Testing the harmonic approximation for a quadratic-plus-cubic potential on the line

A particle on the line has H = −d²/dx² + V with V = |x|³/4 + 2x² (ħ²/2m = 1). E₀ is its lowest energy. Let C be the estimate of E₀ from the harmonic approximation at the minimum of V. Prove or refute the claim E₀ ≥ C.

Bounds are rounded outwards (lower ones down, upper ones up), and in the proof C is rounded towards E₀. Gaps and percentages come from the rounded numbers as printed.

The ground state has no node, so work among even states. By symmetry all formulas are written for x > 0.

V is least at x = 0, where V ≈ 2x², a 1-dimensional oscillator. So C = √2 < 1.41422.

For real W(x), integrating ‖ψ′ + Wψ‖² by parts gives H = A†A + U, with A = d/dx + W and U = V + W′ − W² (W(0) = 0 leaves no boundary term). As A†A ≥ 0, E₀ ≥ inf U, and a number lies under U if the difference can be written with no negative term. With W = ax, U = x³/4 + (2 − a²)x² + a, and inf U is largest near a = 1.49. For W = 3x/2,
  W′ = 3/2 and W² = 9x²/4
  U = x³/4 − x²/4 + 3/2
  U − 79/54 = x³/4 − x²/4 + 1/27 = (x − 2/3)²(x/4 + 1/12) ≥ 0
so E₀ ≥ 79/54 > 1.46296. That exceeds C, so the claim is true here.

Upper bound. The mean energy of any trial state is at least E₀. The state ψ = e^(−a²x²/2) has ⟨xⁿ⁺²⟩/⟨xⁿ⟩ = (n + 1)/(2a²) and ⟨x⟩ = 1/(√π·a), and kinetic energy a²/2. So ⟨H⟩ = a²/2 + 1/(4√π·a³) + 1/a², which has a minimum near a = 1.24, and a = 37/30 gives E₀ ≤ 1369/1800 + 6750/(50653√π) + 900/1369 < 1.49316.

So 1.46296 ≤ E₀ ≤ 1.49316, a gap of 2.0% of the zero-point energy. Numerically (uncertified) E₀ ≈ 1.492955. On the same scale the lower bound misses it by 2.0%, and the upper by 0.014%. C ≈ 1.414214 lies below the numerical E₀ by 5.3% of that scale.